The dipole moment μ_z of H₂CSe from density matrices under an energy cap

H₂CSe is planar (yz), with C–Se in that order along the twofold axis z. It has C–H = 1.10 Å, C–Se = 1.75 Å and ∠HCSe = 122°. Ĥ is the Coulomb Hamiltonian of 8 electrons (34 more are frozen) in 8 orbitals: 4b₂² 11a₁² 4b₁² 5b₂² of Hartree–Fock (RHF) in cc-pVDZ, and the 4 virtual combinations closest to the STO-3G space. Its rounded integrals define a finite-basis problem, not the continuum one. Energies are in mEh, with totals counted from E(RHF) = −2438.802 Eh. The Fock levels are 4b₂ −629 (53% on C), 11a₁ −509 (61% on Se), 4b₁ −385 (61% on Se), 5b₂ −327 (94% on Se), 5b₁ 117 (61% on C), 12a₁ 407 (50% on Se), 13a₁ 595 (49% on H) and 6b₂ 616 (52% on H). Percentages are uncertified weights of orbitals on sets of like atoms and, below, of vectors in excitations i → a of the RHF determinant (only the largest are listed).

ψ is the lowest of 480 ¹A₁ states (in C₂v), and A is the dipole moment μ_z, Σqz over all charges q, about the centre of nuclear charge (in D). Operators are projected on these states. Enclose ⟨A⟩ in ψ by semidefinite programs over the 337 elements of the one- and two-electron density matrices, given the electron number N, the spin S and an upper bound U on the energy. Bounds are rounded outwards. Widths are taken from the printed bounds; other table entries, intermediate steps and diagnostics use unrounded values.

The one-electron matrix of A has the rounded eigenvalues −2.62, −1.85, −1.35, 4.53, 6.35, 6.55, 9.21, 9.82, and the frozen electrons add −19.46. Filling the unrounded ones from either end with 4 pairs gives A₋ = −22.1 ≤ A ≤ A₊ = 44.5. Shell by shell, RHF gives −19.456 (frozen electrons) + 2×7.544 (4b₂) + 2×0.458 (11a₁) + 2×1.905 (4b₁) − 2×1.145 (5b₂) ≈ −1.93. Every state has ⟨O†O⟩ ≥ 0 for O ~ aa (D), a†a† (Q) and a†a (G), and ⟨O†O + OO†⟩ ≥ 0 for aaa (T1) and a†aa (T2). For O ~ a†a that keep its spin and spatial symmetry, the eigenstate ψ also obeys 7 Brillouin equations ⟨[Ĥ, O]⟩ = 0 (B) and, being the lowest, stability, ⟨[O†, [Ĥ, O]]⟩ ≥ 0 (St). So ⟨A⟩ lies between the extremes of A over all density matrices that pass these tests and have ⟨Ĥ⟩ ≤ U; no gap is needed. With U = −67.39, from full CI, verified dual solutions give these intervals, whose widths are in units of 0.604, the distance from RHF's −1.932 to the uncertified true −1.328:
conditions | largest block | seconds | energy ≥ | ⟨A⟩ | width
D and occupations ≤ 2 | 15 | 0.49 | −1965 | [−15.7, 21.0] | 61
DQ | 15 | 0.60 | −321 | [−7.0, 11.6] | 31
DQG | 22 | 1.4 | −74.4 | [−2.7, 0.3] | 5.0
DQG + B | 22 | 1.2 | −74.4 | [−1.59, −0.76] | 1.4
DQG + T1 + T2 | 144 | 29 | −67.66 | [−1.61, −1.04] | 0.94
DQG + T1 + T2 + B | 144 | 29 | −67.66 | [−1.40, −1.25] | 0.25

B removes 72% of the DQG width. It cannot raise the energy bound, since the relaxed set is closed under orbital rotations. T1 and T2 take the distance from that bound to U from 7.01 to 0.27, for which a square-root law predicts a width of 3×√(0.27/7.01) ≈ 0.59; it is 0.57. Keeping occupations between 0 and 2, DQG + B gives [−1.9, −0.5] without D, [−1.7, −0.5] without Q and [−3.3, 10.9] without G.

On states of this N and S, with the squares O†O sorted by O's spin, the DQG certificates read, with rounded multipliers, A + 2.7 ⪰ 0.106(U − Ĥ) + squares, whose mean in ψ includes 68% from singlet G, 15% from triplet G and 7.3% from singlet D; and 0.3 − A ⪰ 0.105(U − Ĥ) + squares, whose mean in ψ includes 69% from singlet G, 14% from triplet G and 6.0% from singlet D. DQG's extreme one-electron density matrices (uncertified) differ most in:
element | of A | at the minimum | in ψ | at the maximum
4b₁–5b₁ | 3.89 | −0.057 | 0.053 | 0.153
11a₁–12a₁ | 3.57 | −0.058 | −0.009 | 0.045
4b₂–6b₂ | 1.4 | −0.031 | 0.013 | 0.054
5b₂–6b₂ | 1.68 | −0.011 | 0.012 | 0.059
The minimum has |⟨[Ĥ, O]⟩| = 130 for the rotation of 4b₁ into 5b₁, and a violated doublet T2 condition, led by a†(12a₁) a(6b₂) a(4b₂). The maximum has |⟨[Ĥ, O]⟩| = 140 for the rotation of 4b₁ into 5b₁, and a violated doublet T2 condition, led by a†(12a₁) a(6b₂) a(4b₂).

Looser caps give these intervals, beside the extremes over genuine states under the same cap:
cap U | all ¹A₁ states (uncertified) | DQG | DQG + B | DQG + B + St
none | – | [−22.1, 44.5] | [−18.8, 43.4] | [−9.7, 22.4]
0 (RHF) | [−5.9, 3.2] | [−6.1, 3.6] | [−2.6, 0.6] | [−2.6, 0.6]
−64.1 (CISD) | [−2.3, −0.3] | [−3.1, 0.6] | [−1.7, −0.6] | [−1.7, −0.6]
−67.39 (full CI) | [−1.39, −1.27] | [−2.7, 0.3] | [−1.59, −0.76] | [−1.59, −0.76]

Under the RHF and CISD caps, DQG + B gives a narrower interval than perfect knowledge of which density matrices belong to states would. With no cap, B and St leave 48% of DQG's interval, and B alone 93%. The RHF value, −1.932, is first excluded by DQG + B, and DQG + T1 + T2 + B proves that correlation in this space raises ⟨A⟩ by 0.53 to 0.69 D. ⟨A⟩ is negative, as DQG + B is the first to prove.